Conditions for an energy difference from 2-RDM bounds: 10 electrons in 7 orbitals of metaboric acid with its O1–B bond stretched to 1.70 Å

Metaboric acid (BHO₂, SMILES OB=O, with its heavy atoms numbered from the left), with its O1–B bond stretched from 1.30 to 1.70 Å. It lies in the xy plane. Bond lengths in Å: B–O3 1.20. We keep 10 electrons in 7 localized RHF/6-31G* orbitals, and freeze the other 12. Filled in the mean field: 1 = sp(O1), 2 = sp(O3), 3 = π(B–O3), 4 = pz(O1), 5 = σ(O1–B). Empty: 6 = σ*(O1–B), 7 = π*(B–O3).

H = Σ h_pq E_pq + ½ Σ (pq|rs)(E_pq E_rs − δ_qr E_ps), where E_pq = a_p†a_q + b_p†b_q, and a and b annihilate up and down electrons. Our bounds are for this finite model, defined by these rounded integrals, with h_pq = h_qp, (pq|rs) = (qp|rs) = (rs|pq) and all others zero. Repulsion integrals under 8 were replaced by their mean field. All energies are in millihartree.
h11 = −4779, h22 = −3894, h33 = −3659, h44 = −4464, h55 = −4697, h66 = −3786, h77 = −3171, h12 = −6, h13 = 12, h15 = −328, h16 = −96, h17 = 170, h25 = −30, h26 = 28, h35 = −3, h36 = 43, h37 = 208, h56 = −590, h67 = 63
(11|11) = 877, (11|22) = 163, (11|33) = 191, (11|44) = 694, (11|55) = 567, (11|66) = 501, (11|77) = 270, (22|22) = 873, (22|33) = 627, (22|44) = 169, (22|55) = 209, (22|66) = 242, (22|77) = 424, (33|33) = 644, (33|44) = 199, (33|55) = 255, (33|66) = 294, (33|77) = 468, (44|44) = 740, (44|55) = 602, (44|66) = 514, (44|77) = 275, (55|55) = 717, (55|66) = 610, (55|77) = 361, (66|66) = 581, (66|77) = 399, (77|77) = 477
(14|14) = 87, (15|15) = 40, (16|16) = 37, (17|17) = 13, (23|23) = 61, (27|27) = 34, (37|37) = 115, (45|45) = 52, (46|46) = 22, (56|56) = 167, (57|57) = 19, (67|67) = 40
(11|15) = 30, (11|16) = −19, (11|17) = −79, (11|25) = 10, (11|26) = 15, (11|37) = 35, (11|56) = 179, (11|67) = −26, (22|13) = −12, (22|16) = 14, (22|17) = 17, (22|26) = −54, (22|36) = −16, (22|37) = −184, (22|56) = −37, (22|67) = 12, (33|13) = −9, (33|16) = 19, (33|17) = 18, (33|26) = −31, (33|36) = −12, (33|37) = −131, (33|56) = −52, (33|67) = 11, (44|15) = 30, (44|17) = −51, (44|25) = 10, (44|26) = 16, (44|37) = 36, (44|56) = 174, (44|67) = −18, (55|15) = 45, (55|16) = 41, (55|17) = −26, (55|25) = 9, (55|26) = 17, (55|37) = 56, (55|56) = 115, (55|67) = −18, (66|15) = 25, (66|16) = 34, (66|17) = −16, (66|26) = 13, (66|36) = 8, (66|37) = 60, (66|56) = 45, (66|67) = −9, (77|15) = 8, (77|16) = 26, (77|17) = 15, (77|26) = −8, (77|56) = −67, (77|57) = 9
(13|37) = 8, (14|45) = 34, (14|46) = 12, (15|16) = 30, (15|56) = 22, (15|67) = −15, (17|56) = −32, (23|27) = −40, (25|56) = 8, (26|37) = 19, (27|67) = 8, (35|67) = −10, (36|37) = 9, (36|57) = −9, (36|67) = 13, (37|56) = −15, (45|46) = 23, (56|67) = −10, (57|67) = −25

Let Δ be the energy of the lowest doublet with 11 electrons less that of the lowest singlet with 10, which is the energy of attaching an electron within these orbitals. The difference of two lower bounds only estimates Δ. A rigorous window takes each lower bound against the other state's upper bound, so its width is the sum of the two gaps. Which conditions narrow it? The variational 2-RDM (two-electron reduced density matrix) lower bound, or bootstrap, is a semidefinite program. Its unknowns are the one- and two-body moments (expectation values), and it minimizes ⟨H⟩ under conditions that the true state meets. The moments that it finds, the minimizer, need not be those of any state. They can be taken real, and averaged over spin rotations and the changes of orbitals' signs that leave H unchanged. For an open shell, averaging over rotations makes the program smaller but the bound weaker. We start with the sum rules ⟨N⟩ = 10, ⟨E_pq N⟩ = 10⟨E_pq⟩ and ⟨S²⟩ = 0 for the singlet, or ⟨N⟩ = 11, ⟨E_pq N⟩ = 11⟨E_pq⟩ and ⟨S²⟩ = ¾ for the doublet, and with ⟨O†O⟩ ≥ 0 for every O that removes two electrons (the P condition), adds two (Q) or moves one (G). At each step we try further conditions, going on to larger ones, up to a limit, if none gains much. We shortlist them by their results, and from that list keep for both states the cheapest that narrows the window at least nine tenths as much as the best. Where a cost differs between the states we give the larger.

For orbital 1, say, α1 = a1†a1, β1 = b1†b1, α1′ = 1 − α1, n1 = E11, m1 = 2 − n1, q1 = n1 − 1, S1 is its spin, and z1, s1 and d1 project on zero, single and double occupation. Numbers are computed in floating point unless they are called proved. Proved bounds are rounded outwards. Unproved energies and gains can be off by 1 in their last digit, as we round them so that they add up. Working uses the printed numbers, an expectation value given without working uses the unrounded moments, and a 0 may be a small number rounded.

The upper bounds come from trial states. Their main configurations are given as the number of electrons in each orbital, with their weights rounded down.
With 10 electrons, the lowest singlet eigenvector is at −24950.552, with 2222200 96.5%, 2222020 1.4%, 2202202 1.2%, 1222111 0.14%, 2212201 0.11%, 1222120 0.10%.
With 11 electrons, the lowest doublet eigenvector is at −24705.079, with 2222201 89.4%, 2222210 7.9%, 2222021 0.95%, 2222111 0.85%, 1222211 0.39%, 2212211 0.08%.
They put Δ at 245.473.

Step 1. P, Q and G leave gaps of 1.679 and 1.862. So the difference of the two lower bounds has an error of −0.183, and the window on Δ has width 3.541.

We look at the singlet. We show a few of the moments, rounded, in units of 10⁻⁴. We mostly pick ones that differ a lot from the trial state's, or that a test below depends on.
moment | meaning | trial state | minimizer
z5 | σ(O1–B) empty | 145 | 154
m3m5 | holes in π(B–O3) times holes in σ(O1–B) | 16 | 91
m5n7 | holes in σ(O1–B) times electrons in π*(B–O3) | 35 | 114
n6n7 | electrons in σ*(O1–B) times electrons in π*(B–O3) | 41 | 130
E73² | a pair from π(B–O3) to π*(B–O3) | −2266 | −2327
E53E76 | electrons from π(B–O3) to σ(O1–B) and from σ*(O1–B) to π*(B–O3) | 128 | 233
E63E75 | electrons from π(B–O3) to σ*(O1–B) and from σ(O1–B) to π*(B–O3) | 310 | 703
Against the trial state, the minimizer changes the terms of H that move no electrons by +2.33. Among the others, it saves most on moving two electrons from π(B–O3) and σ(O1–B) to σ*(O1–B) and π*(B–O3) (−0.80), then a pair from π(B–O3) to π*(B–O3) (−0.70), then a pair from σ(O1–B) to σ*(O1–B) (−0.64).
With K = n6 + n7 electrons excited, ⟨K(K − 1)⟩/⟨K⟩ would be 1 for double excitations alone. It is 1.00 in the trial state and 1.27 in the minimizer, whose excitations come in larger bunches.

To find the numbered tests, we scan thousands of simple inequalities at the minimizer, and pick a few that it breaks, favouring short ones with a large estimated gain.

Erdahl's T2 condition is ⟨O†O + OO†⟩ ≥ 0 for any sum O of products of a creator followed by two annihilators. The three-body terms cancel.
(1) This tests the amplitude for moving two electrons from π(B–O3) and σ*(O1–B) to σ(O1–B) and π*(B–O3) with the T2 operators u = b5†a5a6, v = b3†a5a7 and w = b5†a1a6, writing (u,v) for ⟨u†v + vu†⟩.
(u,u) = ⟨α5β5′α6 + α5′β5α6′⟩ = ⟨α5′ − α5′β5′ − α5′α6 + β5′α6⟩ = 168 − 154 − 168 + 161 = 7
(v,v) = ⟨β3′α5α7 + β3α5′α7′⟩ = ⟨α5′ − β3′α5′ + β3′α7 − α5′α7⟩ = 168 − 25 + 147 − 28 = 262
(w,w) = ⟨α1β5′α6 + α1′β5α6′⟩ = ⟨α1′ − α1′β5′ − α1′α6 + β5′α6⟩ = 24 − 10 − 17 + 161 = 158
(u,v) = ⟨−a7†b5†b3a6⟩ = −66
(u,w) = ⟨−a5†a1 + a5†a1β5′ + a5†a1α6⟩ = −37 + 29 + 36 = 28
(v,w) = 0
For O = 5u + v − w, (O,O) = 25(7) + 262 + 158 + 10(−66) − 10(28) − 2(0) = −345, which is impossible. The trial state gives 74. Mixing in 345/419 ≈ 82% of the trial state would repair it, so alone it can close at most that much of the gap.

We look at the doublet.
moment | meaning | trial state | minimizer
s7 | π*(B–O3) singly occupied | 9182 | 9237
m3q7 | holes in π(B–O3) times excess electrons in π*(B–O3) | 7 | 15
S6·S7 | spin correlation of σ*(O1–B) and π*(B–O3) | −46 | −27
E65² | a pair from σ(O1–B) to σ*(O1–B) | −1851 | −1938
E75E67 | electrons from σ(O1–B) to π*(B–O3) and from π*(B–O3) to σ*(O1–B) | 177 | 502
Against the trial state, the minimizer changes the terms of H that move no electrons by +1.58. Among the others, it saves most on moving a pair from σ(O1–B) to σ*(O1–B) (−1.45), then an electron from σ(O1–B) to σ*(O1–B) (−1.15), then two electrons from sp(O1) and σ(O1–B) to σ*(O1–B) and π*(B–O3) (−0.78).

(2) X = m1 + m3 − q7, or 5 less the electrons in sp(O1), π(B–O3) and π*(B–O3), takes integer values, so X² ≥ X.
⟨X⟩ = ⟨m1 + m3 − q7⟩ = 57 + 26 − (−757) = 840
⟨X²⟩ = ⟨1 + m1 + m3 + 2 z1 + 2 z3 − s7 + 2 m1m3 − 2 m1q7 − 2 m3q7⟩ = 10000 + 57 + 26 + 2(2) + 2(3) − 9237 + 2(2) − 2(9) − 2(15) = 812
⟨½X(X − 1)⟩ = ½(812) − ½(840) = −14, which is impossible. The trial state gives 7.2.

(3) This tests the amplitude for moving an electron from σ(O1–B) to σ*(O1–B) with the T2 operators u = b5†a5a6 and v = b7†a5a7.
(u,u) = ⟨α5β5′α6 + α5′β5α6′⟩ = ⟨α5′ − α5′β5′ − α5′α6 + β5′α6⟩ = 151 − 106 − 149 + 121 = 17
(v,v) = ⟨α5α7β7′ + α5′α7′β7⟩ = ⟨α7 − α5′α7 + α5′β7 − α7β7⟩ = 4621 − 71 + 79 − 3 = 4626
(u,v) = ⟨−a6†b7†b5a7⟩ = −317
For O = 15u + v, (O,O) = 225(17) + 4626 + 30(−317) = −1059, which is impossible. The trial state gives 2279. So alone it can close at most 1059/3338 ≈ 32% of the gap.

T1 is like T2, but for products of three annihilators. T2′ extends T2 by letting each of its two squares add its own single annihilators, on any of the same orbitals, to O. Braces limit O to some orbitals. Three sets in braces give the orbitals for each of O's three factors. We can ask that a few orbitals have a positive reduced density matrix, with only the electron numbers and spins that the other orbitals can complete. Its higher moments are new unknowns, shared with any other condition on those orbitals.
A condition's cost is its number of Lagrange multipliers: one for an equation or inequality, and r(r + 1)/2 for each spin block with r rows, which makes 3724 for P, Q and G. Its gain is the rise in the bound when we add it and solve again.
To search for good orbitals for a type of condition, we estimate the gains of many choices for one state, solve with up to three of the most promising, and list the best for that state. Other candidates may just take the orbitals of a numbered test. In all we solve with 19 conditions, and list 10.
condition | cost | singlet's gain | doublet's gain | error | width
(1) alone | 1 | 0.417 | 0.000 | −0.600 | 3.124
(3) alone | 1 | 0.000 | 0.127 | −0.056 | 3.414
T1 on {5,6,7} | 37 | 0.000 | 0.280 | +0.097 | 3.261
T2 on {5,7}†{5}{6,7} | 46 | 0.000 | 0.145 | −0.038 | 3.396
density matrix of {5,6,7} | 91 | 0.475 | 1.420 | +0.762 | 1.646
density matrix of {1,3,7} | 91 | 0.000 | 0.113 | −0.070 | 3.428
T2 on {5,6,7}†{7}{5,6} | 99 | 0.001 | 0.502 | +0.318 | 3.038
T2′ on {1,3,5}†{5}{6} | 111 | 0.018 | 0.000 | −0.201 | 3.523
T1 on {1,6}{5,7}{5,6,7} | 115 | 0.000 | 0.355 | +0.172 | 3.186
T2 on {3,5}†{1,5}{6,7} | 172 | 0.445 | 0.000 | −0.628 | 3.096
We keep the density matrix of {5,6,7}, and the gaps become 1.204 and 0.442. The window is narrower, but the two errors cancel less well than before.

Step 2. The singlet has the larger gap. The unit is now 10⁻⁵.
moment | meaning | trial state | minimizer
m3n6 | holes in π(B–O3) times electrons in σ*(O1–B) | 286 | 765
m3n7 | holes in π(B–O3) times electrons in π*(B–O3) | 5553 | 5782
n6n7 | electrons in σ*(O1–B) times electrons in π*(B–O3) | 412 | 1015
E53E76 | electrons from π(B–O3) to σ(O1–B) and from σ*(O1–B) to π*(B–O3) | 1285 | 2253
E63E75 | electrons from π(B–O3) to σ*(O1–B) and from σ(O1–B) to π*(B–O3) | 3097 | 7004
⟨K(K − 1)⟩/⟨K⟩ is 1.18, against 1.00 in the trial state.

The negative eigenvalues of the whole T1 matrix, over spin orbitals, add up to −1605 in those units, with most weight on products of the orbitals 367 (22%), 567 (14%), 356 (12%) and 357 (10%). Those of T2 add up to −13158, led by 5†37 (6%), 3†37 (5%), 6†56 (4%) and 6†37 (4%).

(4) This tests the amplitude for moving two electrons from π(B–O3) and σ*(O1–B) to σ(O1–B) and π*(B–O3) with the T2 operators u = b3†a3a7 and v = b5†a3a6.
(u,u) = ⟨α3β3′α7 + α3′β3α7′⟩ = ⟨α3′ − α3′β3′ − α3′α7 + β3′α7⟩ = 1488 − 1367 − 1474 + 1417 = 64
(v,v) = ⟨α3β5′α6 + α3′β5α6′⟩ = ⟨α3′ − α3′β5′ − α3′α6 + β5′α6⟩ = 1488 − 171 − 196 + 1593 = 2714
(u,v) = ⟨−a7†b5†b3a6⟩ = −650
For O = 5u + v, (O,O) = 25(64) + 2714 + 10(−650) = −2186, which is impossible. The trial state gives 661.

(5) X = n7 − m3, the electrons in π(B–O3) and π*(B–O3) less 2, takes integer values, so X² ≥ X.
⟨X⟩ = ⟨n7 − m3⟩ = 3284 − 2975 = 309
⟨X²⟩ = ⟨m3 + n7 + 2 z3 + 2 d7 − 2 m3n7⟩ = 2975 + 3284 + 2(1367) + 2(1413) − 2(5782) = 255
⟨½X(X − 1)⟩ = ½(255) − ½(309) = −27, which is impossible. The trial state gives 70. So alone it can close at most 27/97 ≈ 28% of the gap.

Doublet or quartet limits O to that spin.
We solve with 14 conditions, and list 8.
condition | cost | singlet's gain | doublet's gain | error | width
(5) alone | 1 | 0.019 | 0.000 | +0.743 | 1.627
(5) for every choice of orbitals | 21 | 0.019 | 0.000 | +0.743 | 1.627
T1 on {2,3,7} | 37 | 0.029 | 0.000 | +0.733 | 1.617
T2 on {3,5}†{3}{6,7} | 46 | 0.248 | 0.000 | +0.514 | 1.398
density matrix of {3,6,7} | 91 | 0.230 | 0.076 | +0.608 | 1.340
T1 on {3,7}{5,6}{3,6,7} | 115 | 0.141 | 0.000 | +0.621 | 1.505
quartet T2 on {1,3,5,7}†{3,6,7}{5,6,7} | 300 | 0.466 | 0.010 | +0.306 | 1.170
T2 on {2,3}†{3,5}{2,6,7} | 378 | 0.049 | 0.030 | +0.743 | 1.567
We keep quartet T2 on {1,3,5,7}†{3,6,7}{5,6,7}, and the gaps become 0.738 and 0.432.

Step 3. The singlet has the larger gap. The unit is now 10⁻⁴.
moment | meaning | trial state | minimizer
m3n6 | holes in π(B–O3) times electrons in σ*(O1–B) | 29 | 49
m5n7 | holes in σ(O1–B) times electrons in π*(B–O3) | 35 | 54
n6n7 | electrons in σ*(O1–B) times electrons in π*(B–O3) | 41 | 83
E62E73 | electrons from sp(O3) to σ*(O1–B) and from π(B–O3) to π*(B–O3) | −456 | −532
E63E75 | electrons from π(B–O3) to σ*(O1–B) and from σ(O1–B) to π*(B–O3) | 310 | 481

We solve with 20 conditions, and list 8.
condition | cost | singlet's gain | doublet's gain | error | width
density matrix of {1,5,7} | 91 | 0.039 | 0.025 | +0.292 | 1.106
T1 on {1,4,5,6} | 220 | 0.016 | 0.000 | +0.290 | 1.154
density matrix of {1,5,6,7} | 507 | 0.321 | 0.083 | +0.068 | 0.766
density matrix of {3,5,6,7} | 507 | 0.469 | 0.233 | +0.070 | 0.468
T2 on {5,6,7}†{3,7}{1,3,5,7} | 786 | 0.101 | 0.000 | +0.205 | 1.069
T1 on {2,3,5,6,7} | 875 | 0.071 | 0.018 | +0.253 | 1.081
T1 on {3,7}{2,3,5,7}{1,2,5,6,7} | 1008 | 0.099 | 0.011 | +0.218 | 1.060
T2 on {1,3,5,6,7}†{5,7}{3,5,6,7} | 2155 | 0.077 | 0.044 | +0.273 | 1.049
We keep the density matrix of {3,5,6,7}, and the gaps become 0.269 and 0.199.

Step 4. The singlet has the larger gap. The unit is now 10⁻⁵.
moment | meaning | trial state | minimizer
z2 | sp(O3) empty | 28 | 34
m2n6 | holes in sp(O3) times electrons in σ*(O1–B) | 66 | 154
n6n7 | electrons in σ*(O1–B) times electrons in π*(B–O3) | 412 | 554
S2·S6 | spin correlation of sp(O3) and σ*(O1–B) | −46 | −64
E65² | a pair from σ(O1–B) to σ*(O1–B) | −23709 | −23810

(6) The spin of σ*(O1–B) can couple to sp(O3) only while that holds one electron, and S2·S6 is −¾ in a singlet and ¼ in a triplet. So S2·S6 ≥ −¾ s2.
⟨¾ s2 + S2·S6⟩ = ¾(68) + (−64) = −13, which is impossible. The trial state gives 1.

(7) Let T = S2 + S4 + S6, the spin of sp(O3), pz(O1) and σ*(O1–B), and X = s6 − s2 − s4. If just 6 is singly occupied, X = 1 and a spin is left over, so T² ≥ ¾. Otherwise X ≤ 0. So T² ≥ ¾X.
⟨T² − ¾X⟩ = ⟨(3/2) s2 + (3/2) s4 + 2 S2·S4 + 2 S2·S6 + 2 S4·S6⟩ = (3/2)(68) + (3/2)(0) + 2(0) + 2(−64) + 2(0) = −26, which is impossible. The trial state gives 1.9.

We solve with 20 conditions, and list 11. From a long list like this one we also drop some at random, but never the best of all for that state.
condition | cost | singlet's gain | doublet's gain | error | width
(7) alone | 1 | 0.008 | 0.000 | +0.062 | 0.460
(6) alone | 1 | 0.008 | 0.000 | +0.062 | 0.460
density matrix of {2,6} | 15 | 0.012 | 0.000 | +0.058 | 0.456
(7) for every choice of orbitals | 105 | 0.008 | 0.000 | +0.062 | 0.460
T2′ on {2,6}†{6}{2,5} | 115 | 0.013 | 0.000 | +0.057 | 0.455
T1 on {1,2,3,6,7} | 875 | 0.003 | 0.000 | +0.067 | 0.465
density matrices of {1,2,5,6} and {2,4,5,6} | 1014 | 0.041 | 0.022 | +0.051 | 0.405
quartet T2 on {1,2,3,5,6,7}†{1,5,6,7}{2,5,6,7} | 1830 | 0.057 | 0.017 | +0.030 | 0.394
quartet T2 on {2,3,6,7}†{2,4,5,6,7}{3,4,5,6,7} | 1830 | 0.033 | 0.040 | +0.077 | 0.395
T1 on {1,2,3,5,6,7} | 2695 | 0.046 | 0.013 | +0.037 | 0.409
T2′ on {1,3,5,7}†{3,6,7}{1,5,6,7} | 4761 | 0.072 | 0.037 | +0.035 | 0.359
We keep T2′ on {1,3,5,7}†{3,6,7}{1,5,6,7}, and the gaps become 0.197 and 0.162.

For comparison, P, Q and G would leave 0.546 and 0.889 with all of T1 at a cost of 6958, or 0.008 and 0.007 with all of T2′ at a cost of 74781.

For the member of the multiplet with Sz = S, which S₊ annihilates, instead of the average over rotations, P, Q and G alone would cost 10675 and leave an energy gap of 0.053 for the doublet.

For the conditions that we kept, the Lagrange multipliers write H as a constant plus terms with nonnegative expectation values (a sum-of-squares certificate, too long to print). Rounding them and the trial states, checking in exact arithmetic and rounding the result outwards proves −24950.749 ≤ E(singlet) ≤ −24950.551 and −24705.241 ≤ E(doublet) ≤ −24705.078.
So 245.310 ≤ Δ ≤ 245.671.